Delsarte–Yudin and Cohn–Woo three-point bounds for 59 particles on the sphere S⁶ with the logarithmic repulsion −ln r

N = 59 classical particles lie on the unit sphere in ℝ⁷, and r is the chord between two. The energy E sums −ln r over all 1711 pairs, and E₀ is its minimum.

Bounds are rounded outwards (lower ones down, upper ones up). The percentages that pairs and triples leave or close come from the printed bounds.

With t = x·y = 1 − r²/2, a pair has f(t) = −½ ln(2 − 2t). The zonal polynomials of S⁶ are P₁ = t, P₂ = (7t² − 1)/6, P₃ = (3t³ − t)/2, P₄ = (33t⁴ − 18t² + 1)/16, P₅ = (143t⁵ − 110t³ + 15t)/48, P₆ = (143t⁶ − 143t⁴ + 33t² − 1)/32, … By the addition theorem, each structure factor S_k = 1 + (2/59) Σ_pairs P_k(t) is a sum of squares. For h = Σ c_k P_k,
E = 1740.5 c₀ − 29.5 h(1) + Σ_pairs (f − h) + 29.5 Σ_(k≥1) c_k S_k,
so E₀ ≥ 1740.5 c₀ − 29.5 h(1) if h ≤ f and c₁, c₂, … ≥ 0.

Where should h touch f? The uniform moments are ⟨t^j⟩ = 0, 1/7, 0, 1/21, 0, 5/231, … If S₁ to S_m vanished, a particle's 58 partners would have Σ t^j = 59⟨t^j⟩ − 1 = −1, 52/7, −1, 38/21, −1, 64/231, … up to j = m. Rule m, the Gauss or Radau quadrature for these sums, puts w partners at each root t of a polynomial. As f's derivatives are nonnegative, its Hermite interpolant there is an h ≤ f. Each has c_k ≥ 0, and proves E₀ ≥ 29.5 Σ w f. The last column is the rule's own 1 + Σ w P_(m+1)(t), which no real configuration can make negative. All entries are calculated from the unrounded t and w.
m | polynomial | t (w) | f(t) | lower bound | S_(m+1)
1 | 58t + 1 | −0.017 (58) | −0.3551 | −607.7 | −8.6
2 | (t + 1)(133t − 15) | −1 (6.78), 0.113 (51.22) | −0.6931, −0.2867 | −571.9 | −8.6
3 | 119t² + 14t − 15 | −0.419 (25.65), 0.301 (32.35) | −0.5214, −0.1675 | −554.39 | −1.6
4 | (t + 1)(135t² − 2t − 15) | −1 (1.11), −0.326 (28.92), 0.341 (27.97) | −0.6931, −0.4877, −0.1382 | −552.702 | −0.25
5 | 72t³ + 63t² − 10t − 7 | −0.910 (1.68), −0.310 (28.86), 0.345 (27.46) | −0.6702, −0.4815, −0.1351 | −552.607 | 3.4
At m = 6, the rule has a root outside (−1, 1). Rule 5 has S₇ = 0.94, S₈ = 0.058, S₉ = 0.79, S₁₀ = 1.4, S₁₁ = 1.1, and nothing negative up to k = 20, so by duality those degrees add nothing.

For an explicit h of degree 5, round the nodes to −0.9, −0.9, −0.3, −0.3, 0.35, 0.35 (doubled where h is tangent). Calculated unrounded and shown to 6 decimals, f's divided differences are
order 0: −0.667501, −0.667501, −0.477756, −0.477756, −0.131182, −0.131182
order 1: 0.263158, 0.316241, 0.384615, 0.53319, 0.769231
order 2: 0.088472, 0.113957, 0.228577, 0.363139
order 3: 0.042474, 0.091696, 0.20702
order 4: 0.039378, 0.092259
order 5: 0.042305
h = −0.667501 + 0.263158(t + 0.9) + 0.088472(t + 0.9)² + 0.042474(t + 0.9)²(t + 0.3) + 0.039378(t + 0.9)²(t + 0.3)² + 0.042305(t + 0.9)²(t + 0.3)²(t − 0.35)
= −0.346883 + 0.498754t + 0.253731t² + 0.185208t³ + 0.126103t⁴ + 0.042305t⁵
= −0.304631 + 0.5669 P₁ + 0.276441 P₂ + 0.145167 P₃ + 0.061141 P₄ + 0.0142 P₅.
Here f − h = (t + 0.9)²(t + 0.3)²(t − 0.35)² f⁽⁶⁾(ξ)/720 ≥ 0, h(1) = 0.75922 and E₀ ≥ −552.61.

Could real particles follow rule 5? Call its shells A, B, C. The polynomials ℓ_a = Σ ℓ_ak P_k that are 1 on shell a and 0 on the others are 0.0478 − 0.0468 P₁ + 1.1371 P₂, 0.4352 − 1.438 P₁ − 2.1803 P₂, 0.517 + 1.4848 P₁ + 1.0433 P₂. Sums of their products would be uniform averages, so a pair in shell c, at t, would carry 59 Σ ℓ_ak ℓ_bk P_k(t)/n_k − ℓ_a(1)δ_bc − ℓ_b(1)δ_ac triangles with the other sides a and b, where n_k = 1, 7, 27 counts harmonics. The table uses the unrounded t and ℓ, and takes each triangle on one of its sides.
ab on c | Gram determinant | count
AA on A | −2.994 | 0.102
AB on A | −1.266 | −0.439
AC on A | −0.205 | 1.02
BB on A | −0.195 | 3.62
BC on A | 0.151 | 25.68
CC on A | −0.283 | 0.756
BB on B | 0.653 | 11.575
BC on B | 0.755 | 16.075
CC on B | 0.592 | 9.883
CC on C | 0.725 | 16.02
The count is negative for AB on A. The count is positive, although a negative determinant forbids the triangle, for AA on A, AC on A, BB on A and CC on A.

For three distinct particles x, y, z let u = x·y, v = x·z, p = y·z − uv and q = (1 − u²)(1 − v²). The zonal polynomials of the azimuths about x become Q₀ = 1, Q₁ = p, Q₂ = (6p² − q)/5, Q₃ = (8p³ − 3pq)/5, Q₄ = (80p⁴ − 48p²q + 3q²)/35, Q₅ = (24p⁵ − 20p³q + 3pq²)/7, … Averaged over triples, M_k[i, j] = 57⟨u^i v^j Q_k⟩ + ⟨u^(i+j) (1 − u²)^k⟩ is positive semidefinite, by the same addition theorem, and the Gram determinant requires q ≥ p². A semidefinite program adds this up to total degree D, and interval arithmetic verifies its bound.
D | moments | nearest shells t (w) with w > 0.06, uncertified | lower bound | seconds
10 | 66 | −1 (0.8), −0.93 (0.3), −0.39 (17), −0.21 (13), 0.35 (26.9) | −552.568 | 0.5
12 | 101 | …, −0.94 (0.3), −0.4 (13.3), −0.25 (15.6), 0.12 (2.1), 0.35 (25.9) | −552.544 | 2.8
14 | 146 | …, −0.47 (2.9), −0.33 (22.8), −0.1 (4), 0.25 (4.6), 0.36 (22.7) | −552.534 | 9.6
16 | 203 | …, −0.36 (23.7), −0.16 (4.3), 0.01 (2.3), 0.32 (15.5), 0.38 (11.1) | −552.526 | 44

The best of 1000 numerical descents has, numerically, 13 kinds of site, with t from −1 to 0.555. Its verified energy gives −552.526 ≤ E₀ ≤ −552.381. Random positions average −515.83, so the correlation energy (the amount that the upper bound saves) is 36.55. Pairs alone leave 0.62% of the correlation energy. Triples close 17.3% of that at D = 10, 27.9% at D = 12, 32.3% at D = 14 and 35.8% at D = 16, leaving 0.40%.

At D = 12 the gain over pairs (uncertified) falls to 87% without M₀, 48% without M₁, 51% without M₂ and 71% without M₃. It stays above 95% without any one of q ≥ p², M₄ and M₅. These tests don't cover the other constraints. At D = 16, S₁ to S₇ are 0, 0, 0, 0.0010, 0.014, 3.6, 0.10 in the relaxed optimum (where 0 means under 10⁻⁴) and 0, 0.00026, 0.0026, 0.037, 0.041, 3.6, 0.081 in the trial. On the trial, the certificate's slack comes from penalized triangles (26%), M₂ (24%), M₃ (23%), M₄ (18%) and smaller terms (9%). No pair's slack can exceed the gap, so interval bounds on it show that a ground state has every r ≥ 0.28.